Band bottom of a body-centred orthorhombic array of quantum dots with space group Ibam

A particle in the infinite continuum has H = −∇²/(4π²) + V. The cell is spanned by perpendicular vectors of lengths 1, 1.25 and 1.5, with the extra translation (1/2, 1/2, 1/2). With centres in fractional coordinates, V = −10 in balls of radius 0.18 centred at (0.2, 0.2, 0), (0.2, 0.8, 1/2), (0.3, 0.3, 1/2) and (0.3, 0.7, 0); and V = 0 elsewhere. Bound its least energy E₀.

Bounds are rounded outwards (lower ones down, upper ones up), and each term in a sum's upper bound is rounded up. Percentage widths come from the printed numbers.

The balls fill f = 8×(4π/3)×0.18³/1.875 ≈ 0.10423 of the cell. So ⟨V⟩ ≈ −1.0423, its variance is σ² ≈ 9.337, and −10 ≤ E₀ ≤ −1.04. Wave vectors are listed in the reciprocal basis, so exp(2πi G·r) is periodic for integers G = (h, j, l) with h + j + l even, and |G|² = h² + 0.64j² + (4/9)l². The ground state is periodic, and every wave but the constant has kinetic energy t = |G|² ≥ 244/225. Temple's bound fails, since 244/225 − 10 doesn't exceed ⟨V⟩. Capping all those t at 244/225 lowers H to 244/225 + V minus 244/225 times the projector on the constant. So E is a lower bound if 244/225 + V − E is positive, with harmonic mean at least 244/225. At E = −9.05 that mean is 1/(0.10423/(244/225 − 0.95) + 0.89577/(244/225 + 9.05)) ≈ 1.158.

The Fourier coefficients are V(G) = V f F S, where F = 3(sin x − x cos x)/x³ at x = 2π|G| × radius, and S is the mean of exp(−2πi G·r) over the centres. Let w sum |V(G)|² over a set of equivalent G, so that by Parseval the w total σ². Among the first shells, it vanishes for (0, 1, 1) and (1, 0, 1). Off the constant, H ≥ t − 10, so by the Schur complement any E below −2006/225 with Σ w/(t − 10 − E) ≤ ⟨V⟩ − E is a lower bound. Try E = −8.92, with F and w calculated from unrounded values:

G | count | t | x | F | S | w | w/(t − 1.08) ≤
(1, 1, 0) | 4 | 1.64 | 1.45 | 0.805 | 0.095 | 0.0257 | 0.046
(0, 0, 2) | 2 | 16/9 | 1.51 | 0.790 | 1 | 1.357 | 1.945
(0, 2, 0) | 2 | 2.56 | 1.81 | 0.709 | −0.809 | 0.7141 | 0.483
(1, 1, 2) | 8 | 769/225 | 2.09 | 0.626 | 0.095 | 0.0310 | 0.014
(2, 0, 0) | 2 | 4 | 2.26 | 0.573 | −0.809 | 0.4677 | 0.161
(1, 2, 1) | 8 | 901/225 | 2.26 | 0.573 | −0.559 | 0.8921 | 0.306

The remaining 5.85, or 63% of σ², has t ≥ 976/225 and adds at most 1.796. The total, 4.751, is under ⟨V⟩ − E ≥ 7.877, so E₀ ≥ −8.92, which beats −9.05.

In real space, cut out a ball of radius 0.257 around each dot, with a free (Neumann) wall, which can only lower the energy. These don't overlap, and H ≥ 0 between them. At E = −5.92 the radial solution sin(qr)/r has q ≈ 12.6914, no node, and u′/u ≈ −16.55 at r = 0.18. The outer solution, with decay rate 15.29 and no slope at the wall, has the lower value −16.63 there. Joined, they make a positive u with Hu ≥ Eu, so E₀ ≥ −5.92, which is better than −8.92.

Now keep all waves below t = Λ, and write [g] for a function's matrix in them. Schur's bound subtracts ([V²] − [V]²)/(Λ − 10 − E) from [V]. Capping the kinetic energy at Λ replaces [V] by [1/(Λ + V − E)]⁻¹ − Λ + E, since a positive g is at least [1/g]⁻¹. Either way, E is a lower bound if t plus that matrix has no eigenvalue below E.

waves | Λ | Ritz (upper) | Schur | capped | width/(⟨V⟩ − E₀) | time
1 | 1.08 | −1.04 | −9.97 | −9.05 | 180% | 16 ms
15 | 2.56 | −1.98 | −10.09 | −7.94 | 134% | 8 ms
55 | 52/9 | −4.03 | −8.78 | −6.45 | 54% | 18 ms
143 | 11.4 | −5.21 | −6.49 | −5.85 | 14% | 47 ms
387 | 21.9 | −5.46 | −5.71 | −5.66 | 4.5% | 0.3 s
981 | 40.3 | −5.499 | −5.588 | −5.574 | 1.7% | 3.3 s

So −5.574 ≤ E₀ ≤ −5.499. The table's percentages take ⟨V⟩ − E₀ as 4.4567. From 143 waves on, the width falls about as Λ^−1.7. The Ritz state has kinetic energy 3.1, and 86% of its weight in the balls, which fill 10%.

Second-order perturbation theory has Σw/t ≈ 0.016 + 0.763 + 0.279 + 0.009 + 0.117 + 0.223, plus at most 1.349. Its energy, in [−3.80, −2.44], is provably too high.

At other strengths:

V scaled by | ⟨V⟩ | capped, one wave | E₀ from 387 waves
−1 | 1.04 | 0.10 | [0.327, 0.349]
0.25 | −0.26 | −1.60 | [−0.474, −0.461]
1 | −1.04 | −9.05 | [−5.66, −5.46]
4 | −4.17 | −39.04 | [−34.58, −33.81]